Testing a 2-RDM bound against second-order perturbation theory: 8 electrons in 7 orbitals of carbon disulfide

Carbon disulfide (CS₂, SMILES S=C=S, with its heavy atoms numbered from the left). It lies along z. Bond lengths in Å: S1–C, C–S3 1.55. We keep 8 electrons in 7 localized RHF/cc-pVDZ orbitals, and freeze the other 30. Filled in the mean field: 1 = σ(S1–C), 2 = πy(S1–C), 3 = πx(C–S3), 4 = πy(C–S3). Empty: 5 = πx*(S1–C–S3), 6 = πy*(S1–C–S3), 7 = σ*(S1–C).

H = Σ h_pq E_pq + ½ Σ (pq|rs)(E_pq E_rs − δ_qr E_ps), where E_pq = a_p†a_q + b_p†b_q, and a and b annihilate up and down electrons. Our bounds are for this finite model, defined by these rounded integrals, with h_pq = h_qp, (pq|rs) = (qp|rs) = (rs|pq) and all others zero. Repulsion integrals under 5 were replaced by their mean field. All energies are in millihartree.
h11 = −3675, h22 = −2614, h33 = −2637, h44 = −2635, h55 = −2648, h66 = −2618, h77 = −2389, h17 = 245, h24 = −196, h26 = 265, h35 = 234, h46 = 224
(11|11) = 714, (11|22) = 451, (11|33) = 283, (11|44) = 283, (11|55) = 444, (11|66) = 444, (11|77) = 577, (22|22) = 429, (22|33) = 222, (22|44) = 227, (22|55) = 327, (22|66) = 347, (22|77) = 428, (33|33) = 429, (33|44) = 388, (33|55) = 347, (33|66) = 327, (33|77) = 256, (44|44) = 429, (44|55) = 327, (44|66) = 347, (44|77) = 256, (55|55) = 434, (55|66) = 399, (55|77) = 406, (66|66) = 434, (66|77) = 406, (77|77) = 532
(12|12) = 50, (13|13) = 6, (14|14) = 6, (15|15) = 29, (16|16) = 29, (17|17) = 118, (24|24) = 14, (25|25) = 8, (26|26) = 79, (27|27) = 27, (34|34) = 20, (35|35) = 79, (36|36) = 8, (45|45) = 8, (46|46) = 79, (56|56) = 17, (57|57) = 29, (67|67) = 29
(11|17) = −70, (11|24) = 43, (11|26) = −43, (11|35) = −104, (11|46) = −104, (22|17) = 20, (22|24) = 11, (22|26) = 37, (22|35) = −62, (22|46) = −69, (33|17) = −51, (33|24) = 11, (33|26) = −62, (33|35) = 37, (33|46) = 27, (44|17) = −51, (44|24) = 11, (44|26) = −69, (44|35) = 27, (44|46) = 37, (55|17) = −76, (55|24) = 31, (55|26) = −57, (55|35) = −66, (55|46) = −57, (66|17) = −76, (66|24) = 36, (66|26) = −66, (66|35) = −57, (66|46) = −66, (77|17) = −35, (77|24) = 28, (77|26) = −7, (77|35) = −92, (77|46) = −92
(12|14) = 12, (12|16) = −22, (12|27) = 13, (12|47) = −10, (12|67) = 32, (13|15) = −13, (13|57) = 11, (14|16) = −13, (14|67) = 11, (15|37) = 9, (15|57) = −23, (16|27) = 15, (16|47) = 9, (16|67) = −23, (17|24) = −25, (17|26) = 72, (17|35) = 27, (17|46) = 27, (24|26) = −25, (24|35) = −20, (24|46) = −25, (25|56) = −5, (26|35) = 9, (26|46) = 13, (34|36) = 5, (34|45) = 5, (34|56) = 10, (35|46) = 63, (36|45) = 8, (36|56) = −5, (37|57) = −10, (45|56) = −5, (47|67) = −10

To see why a bound on the energy E of the lowest singlet is loose, we weaken the correlation. Let F = Σ ε_p n_p, where ε is the diagonal of the Fock matrix, and replace H by F + λ(H − F). Does the bound get the energy right to second order in λ, and which conditions make it do so? The variational 2-RDM (two-electron reduced density matrix) lower bound, or bootstrap, is a semidefinite program. Its unknowns are the one- and two-body moments (expectation values), and it minimizes ⟨H⟩ under conditions that the true state meets. The moments that it finds, the minimizer, need not be those of any state. They can be taken real, and averaged over spin rotations and the changes of orbitals' signs that leave H unchanged. We start with the sum rules ⟨N⟩ = 8, ⟨E_pq N⟩ = 8⟨E_pq⟩ and ⟨S²⟩ = 0, and with ⟨O†O⟩ ≥ 0 for every O that removes two electrons (the P condition), adds two (Q) or moves one (G). At each step we try further conditions, shortlist them by their results, and from that list keep the cheapest that gains at least three quarters as much as the best, as λ → 0 when we aim at weak coupling and otherwise at λ = 1. But if we aim at weak coupling and some get the second order right, we keep the cheapest of those.

For orbital 1, say, α1 = a1†a1, β1 = b1†b1, α1′ = 1 − α1, n1 = E11, m1 = 2 − n1, S1 is its spin, and s1 and d1 project on single and double occupation. A configuration lists the number of electrons in each orbital. The upper bound comes from a trial state, here the lowest singlet eigenvector, at −13956.094. Its main configurations, with their weights rounded down, are 2222000 93.7%, 2211110 1.6%, 2202200 0.93%, 2022020 0.90%, 2220020 0.72%, 1122011 0.64%. Numbers are computed in floating point unless they are called proved. Proved bounds are rounded outwards. Unproved energies and gains can be off by 1 in their last digit, as we round them so that they add up. Working uses the printed numbers, an expectation value given without working uses the unrounded moments, and a 0 may be a small number rounded.

The ε_p = h_pp + Σ_i [2(pp|ii) − (pi|pi)], summed over filled i, are −989, −449, −448, −450, 118, 117 and 500. The mean-field determinant has ⟨H⟩ = −13897.
Second-order perturbation theory lowers the energy by λ² times the sum over excitations of a squared matrix element divided by the rise in F. That is 4(63² − 63·8 + 8²)/1133 ≈ 12.46 for 34→56, 4(15² − 15·72 + 72²)/2055 ≈ 8.43 for 12→67, 79²/1132 ≈ 5.51 for 22→66, 79²/1132 ≈ 5.51 for 33→55, 79²/1134 ≈ 5.50 for 44→66, 118²/2978 ≈ 4.68 for 11→77, 4(9² − 9·27 + 27²)/2055 ≈ 1.10 for 13→57, 4(9² − 9·27 + 27²)/2056 ≈ 1.10 for 14→67 and 1.92 for the rest, which add up to 46.21.

At λ = 1, ½ and ¼, the lowest singlet's energy less the determinant's, divided by λ², is −59.094, −50.719 and −48.133. The gaps that P, Q and G leave, divided by λ², are 6.090, 3.530 and 2.926. Their limit as λ → 0 comes from another semidefinite program, for the first- and second-order changes in the moments, and is 2.590. It isn't zero, so P, Q and G get even the second-order energy wrong.

Step 1. We aim at weak coupling, and look at λ = ¼, with the lowest eigenvector there as the trial state. We show a few of the moments, rounded, in units of 10⁻⁵. We mostly pick ones that differ a lot from the trial state's, or that a test below depends on.
moment | meaning | trial state | minimizer
d5 | πx*(S1–C–S3) doubly occupied | 36 | 48
m1n5 | holes in σ(S1–C) times electrons in πx*(S1–C–S3) | 8 | 82
m3n5 | holes in πx(C–S3) times electrons in πx*(S1–C–S3) | 214 | 238
m4n5 | holes in πy(C–S3) times electrons in πx*(S1–C–S3) | 75 | 102
n5n7 | electrons in πx*(S1–C–S3) times electrons in σ*(S1–C) | 4 | 69
S3·S5 | spin correlation of πx(C–S3) and πx*(S1–C–S3) | −57 | −53
E51² | a pair from σ(S1–C) to πx*(S1–C–S3) | −686 | −1765
Against the trial state, the minimizer changes the terms of H that move no electrons by +0.185. Among the others, it saves most on moving a pair from σ(S1–C) to πx*(S1–C–S3) (−0.078), then a pair from πy(S1–C) to σ*(S1–C) (−0.058), then two electrons from σ(S1–C) and πy(S1–C) to πy*(S1–C–S3) and σ*(S1–C) (−0.046).
With K = n5 + n6 + n7 electrons excited, ⟨K(K − 1)⟩/⟨K⟩ would be 1 for double excitations alone. It is 1.00 in the trial state and 1.55 in the minimizer, whose excitations come in larger bunches.

To leading order, a double excitation's probability is the square of its amplitude, the moment that moves two electrons from given filled to given empty spin orbitals. So the sum of those squares, divided by half the number of excited electrons, should be at most 1 to that order. It is 0.990 in the trial state and 1.088 in the minimizer, which gets more amplitude than it pays for in excited electrons.

To find the numbered tests, we scan thousands of simple inequalities at the minimizer, and pick a few that it breaks, favouring short ones with a large estimated gain.

(1) The spin of πx(C–S3) can couple to πx*(S1–C–S3) only while that holds one electron, and S3·S5 is −¾ in a singlet and ¼ in a triplet. So S3·S5 ≥ −¾ s5.
⟨¾ s5 + S3·S5⟩ = ¾(65) + (−53) = −4.25, which is impossible. The trial state gives 1.7.

(2) X = α3′ + α4′ − α5 takes integer values, so X(X − 1) ≥ 0.
⟨½X(X − 1)⟩ = ⟨α5 + α3′α4′ − α3′α5 − α4′α5⟩ = 81 + 16 − 77 − 24 = −4, which is impossible. The trial state gives 1.7. Mixing in 4/5.7 ≈ 70% of the trial state would repair it, so alone it can close at most that much of the gap.

Erdahl's T1 condition is ⟨O†O + OO†⟩ ≥ 0 for any sum O of products of three annihilators. The three-body terms cancel. T2 is like T1, but for products of a creator followed by two annihilators. T2′ extends T2 by letting each of its two squares add its own single annihilators, on any of the same orbitals, to O. Braces limit O to some orbitals. Three sets in braces give the orbitals for each of O's three factors. Doublet or quartet limits O to that spin. We can ask that a few orbitals have a positive reduced density matrix, with only the electron numbers and spins that the other orbitals can complete. Its higher moments are new unknowns, shared with any other condition on those orbitals.
A condition's cost is its number of Lagrange multipliers: one for an equation or inequality, and r(r + 1)/2 for each spin block with r rows, which makes 3724 for P, Q and G.
Several candidates are chosen in advance, with each factor on all the filled or all the empty orbitals. They include two blocks of T2′ that we already expect, together, to get the second order right. To search for good orbitals for another condition, we estimate the gains of many choices at the λ that we look at, solve with up to three of the most promising, and list the best at that λ. Other candidates may just take the orbitals of a numbered test. In all we solve with 19 conditions, and list 13.
condition | cost | gap/λ² at 1 | at ½ | at ¼ | as λ → 0
(2) alone | 1 | 5.989 | 3.413 | 2.803 | 2.528
density matrix of {3,5} | 15 | 6.055 | 3.494 | 2.878 | 2.542
T2′ on {1,2,7} | 606 | 5.351 | 2.844 | 2.224 | 1.958
quartet T1 | 630 | 5.453 | 3.107 | 2.594 | 2.357
T2 on {1,2,3,4}†{5,6,7}{5,6,7} | 744 | 6.090 | 3.530 | 2.926 | 2.590
quartet T2 on {1,2,4,6,7} | 1275 | 3.950 | 1.860 | 1.358 | 1.061
T1 on {1,2,3,4}{1,2,3,4}{5,6,7} | 1347 | 5.090 | 2.583 | 2.094 | 1.880
T2′ on {1,2,3,4}†{5,6,7}{5,6,7} | 1353 | 4.706 | 1.833 | 0.967 | 0.316
T2′ on {5,6,7}†{1,2,3,4}{1,2,3,4} | 2124 | 5.600 | 2.553 | 1.491 | 0.642
T1 on {1,2,3,5,6,7} | 2695 | 3.936 | 2.168 | 1.777 | 1.629
T2′ on {1,2,4,6}†{1,2,7}{1,2,6,7} | 2785 | 4.201 | 2.002 | 1.466 | 1.216
T2′ on {1,2,3,4}†{5,6,7}{5,6,7} plus T2′ on {5,6,7}†{1,2,3,4}{1,2,3,4} | 3477 | 4.500 | 1.577 | 0.728 | 0.000
T2 on {1,2,3,4}†{1,2,3,4}{5,6,7} | 5832 | 4.514 | 1.852 | 1.227 | 0.890
The cheapest that gets the second order right, to these digits, is T2′ on {1,2,3,4}†{5,6,7}{5,6,7} plus T2′ on {5,6,7}†{1,2,3,4}{1,2,3,4}. We keep T2′ on {1,2,3,4}†{5,6,7}{5,6,7} plus T2′ on {5,6,7}†{1,2,3,4}{1,2,3,4}.

Step 2. We aim at full strength, and look at λ = 1. The unit is now 10⁻⁴.
moment | meaning | trial state | minimizer
d7 | σ*(S1–C) doubly occupied | 30 | 51
m1n5 | holes in σ(S1–C) times electrons in πx*(S1–C–S3) | 24 | 214
m1n7 | holes in σ(S1–C) times electrons in σ*(S1–C) | 187 | 256
n5n7 | electrons in πx*(S1–C–S3) times electrons in σ*(S1–C) | 15 | 142
E64² | a pair from πy(C–S3) to πy*(S1–C–S3) | −1632 | −1926
Against the trial state, the minimizer changes the terms of H that move no electrons by +7.13. Among the others, it saves most on moving a pair from πy(C–S3) to πy*(S1–C–S3) (−2.33), then a pair from πx(C–S3) to πx*(S1–C–S3) (−1.79), then a pair from πy(S1–C) to πy*(S1–C–S3) (−1.75).
⟨K(K − 1)⟩/⟨K⟩ is 1.53, against 1.06 in the trial state.

(3) The spin of σ*(S1–C) can't pair fully with σ(S1–C) and πy*(S1–C–S3) at once. They have spin j ≤ 1, and its product with a spin ½ is at least −(j + 1)/2. So S7·(S1 + S6) ≥ −s7.
⟨s7 + S1·S7 + S6·S7⟩ = 69 + (−50) + (−40) = −21, which is impossible. The trial state gives 8.6.

(4) X = α1′ + β1′ + α2′ − α7 − β7 takes integer values, so X(X − 1) ≥ 0.
⟨½X(X − 1)⟩ = ⟨α7 + β7 + α1′β1′ + α1′α2′ + β1′α2′ − α1′α7 − β1′α7 − α1′β7 − β1′β7 − α2′α7 − α2′β7 + α7β7⟩ = 85 + 85 + 43 + 27 + 44 − 81 − 47 − 47 − 81 − 41 − 61 + 51 = −23, which is impossible. The trial state gives 8.6.

We solve with 10 conditions, and list 7.
condition | cost | gap/λ² at 1 | at ½ | at ¼ | as λ → 0
density matrix of {1,6,7} | 105 | 4.348 | 1.462 | 0.666 | 0.000
(4) for every choice of orbitals | 105 | 4.279 | 1.450 | 0.680 | 0.000
quartet T1 | 630 | 4.093 | 1.326 | 0.610 | 0.000
T1 on {1,2,3,4}{5,6,7}{5,6,7} | 744 | 4.037 | 1.331 | 0.615 | 0.000
density matrix of {1,2,6,7} | 902 | 3.361 | 1.031 | 0.475 | 0.000
T1 on {1,2,3,4}{1,2,3,4}{5,6,7} | 1347 | 4.014 | 1.273 | 0.581 | 0.000
T1 on {1,2,4,5,6,7} | 2695 | 3.017 | 1.000 | 0.478 | 0.000
We keep the density matrix of {1,2,6,7}.

Step 3. We aim at full strength, and look at λ = 1.
moment | meaning | trial state | minimizer
m1m3 | holes in σ(S1–C) times holes in πx(C–S3) | 15 | 148
m1n5 | holes in σ(S1–C) times electrons in πx*(S1–C–S3) | 24 | 218
m1n7 | holes in σ(S1–C) times electrons in σ*(S1–C) | 187 | 226
E53² | a pair from πx(C–S3) to πx*(S1–C–S3) | −1925 | −2171
E64² | a pair from πy(C–S3) to πy*(S1–C–S3) | −1632 | −1881
Against the trial state, the minimizer changes the terms of H that move no electrons by +5.89. Among the others, it saves most on moving a pair from πy(C–S3) to πy*(S1–C–S3) (−1.97), then a pair from πx(C–S3) to πx*(S1–C–S3) (−1.94), then an electron from σ(S1–C) to σ*(S1–C) (−1.00).
⟨K(K − 1)⟩/⟨K⟩ is 1.54, against 1.06 in the trial state.

(5) X = β5 + α7 − α1′ takes integer values, so X(X − 1) ≥ 0.
⟨½X(X − 1)⟩ = ⟨α1′ − α1′β5 − α1′α7 + β5α7⟩ = 81 − 60 − 74 + 26 = −27, which is impossible. The trial state gives 7.2. So alone it can close at most 27/34.2 ≈ 79% of the gap.

We solve with 9 conditions, and list 6.
condition | cost | gap/λ² at 1 | at ½ | at ¼ | as λ → 0
(5) alone | 1 | 3.227 | 0.979 | 0.461 | 0.000
T2′ on {2,4,5,6}†{3,5}{2,4,5,6} | 2891 | 2.729 | 0.800 | 0.349 | 0.000
T2′ on {3,4,5,6} | 2928 | 2.680 | 0.760 | 0.339 | 0.000
T2 on {5,6,7}†{1,2,3,4}{5,6,7} | 3294 | 2.973 | 0.792 | 0.330 | 0.000
quartet T2 on {2,3,4,5,6}†{1,3,4,5,6,7}{2,3,4,5,6,7} | 5565 | 2.122 | 0.573 | 0.237 | 0.000
T2 on {1,2,3,4}†{1,2,3,4}{5,6,7} | 5832 | 2.810 | 0.692 | 0.259 | 0.000
We keep quartet T2 on {2,3,4,5,6}†{1,3,4,5,6,7}{2,3,4,5,6,7}.

Step 4. We aim at full strength, and look at λ = 1.
moment | meaning | trial state | minimizer
n5 | electrons in πx*(S1–C–S3) | 443 | 500
m1n5 | holes in σ(S1–C) times electrons in πx*(S1–C–S3) | 24 | 127
n5n7 | electrons in πx*(S1–C–S3) times electrons in σ*(S1–C) | 15 | 92
E53² | a pair from πx(C–S3) to πx*(S1–C–S3) | −1925 | −2052
E64² | a pair from πy(C–S3) to πy*(S1–C–S3) | −1632 | −1760
Against the trial state, the minimizer changes the terms of H that move no electrons by +4.41. Among the others, it saves most on moving a pair from πy(C–S3) to πy*(S1–C–S3) (−1.01), then a pair from πx(C–S3) to πx*(S1–C–S3) (−1.00), then two electrons from σ(S1–C) and πy(S1–C) to πy*(S1–C–S3) and σ*(S1–C) (−0.86).
⟨K(K − 1)⟩/⟨K⟩ is 1.29, against 1.06 in the trial state.

We solve with 8 conditions, and list 6.
condition | cost | gap/λ² at 1 | at ½ | at ¼ | as λ → 0
T1 on {1,2,3,4}{5,6,7}{5,6,7} | 744 | 2.117 | 0.563 | 0.233 | 0.000
density matrix of {3,4,5,6} | 902 | 1.835 | 0.446 | 0.172 | 0.000
T1 on {1,2,3,4}{1,2,3,4}{5,6,7} | 1347 | 2.096 | 0.570 | 0.235 | 0.000
T2 on {1,2,3,4}†{1,2,3,4}{5,6,7} | 5832 | 2.102 | 0.536 | 0.204 | 0.000
doublet T2 on {1,2,4,6,7}†{2,4,6,7}{1,2,4,6,7} | 7260 | 1.933 | 0.544 | 0.232 | 0.000
T2′ on {2,3,4,5,6} | 10455 | 1.627 | 0.409 | 0.162 | 0.000
We keep T2′ on {2,3,4,5,6}.

At λ = 1 the gap is now 1.627, and the error in the second-order energy has gone from 2.590 to 0.000. Leaving out each addition in turn would lose 0.181, 0.481, 0.525 and 0.495 at λ = 1. For comparison, P, Q and G would leave 1.988 with all of T1 at a cost of 6958, or 0.163 with all of T2′ at a cost of 74781.

For the conditions that we kept, the Lagrange multipliers write H as a constant plus terms with nonnegative expectation values (a sum-of-squares certificate, too long to print). Rounding them and the trial state, checking in exact arithmetic and rounding the result outwards proves −13957.722 ≤ E ≤ −13956.094.
Evaluating the certificate in the trial state shows where the remaining gap is, rounded so as to add up: 0.131 in P, 0.126 in Q, 0.530 in G, 0.175 in T2′ on {1,2,3,4}†{5,6,7}{5,6,7} plus T2′ on {5,6,7}†{1,2,3,4}{1,2,3,4}, 0.083 in the density matrix of {1,2,6,7}, 0.301 in quartet T2 on {2,3,4,5,6}†{1,3,4,5,6,7}{2,3,4,5,6,7} and 0.281 in T2′ on {2,3,4,5,6}.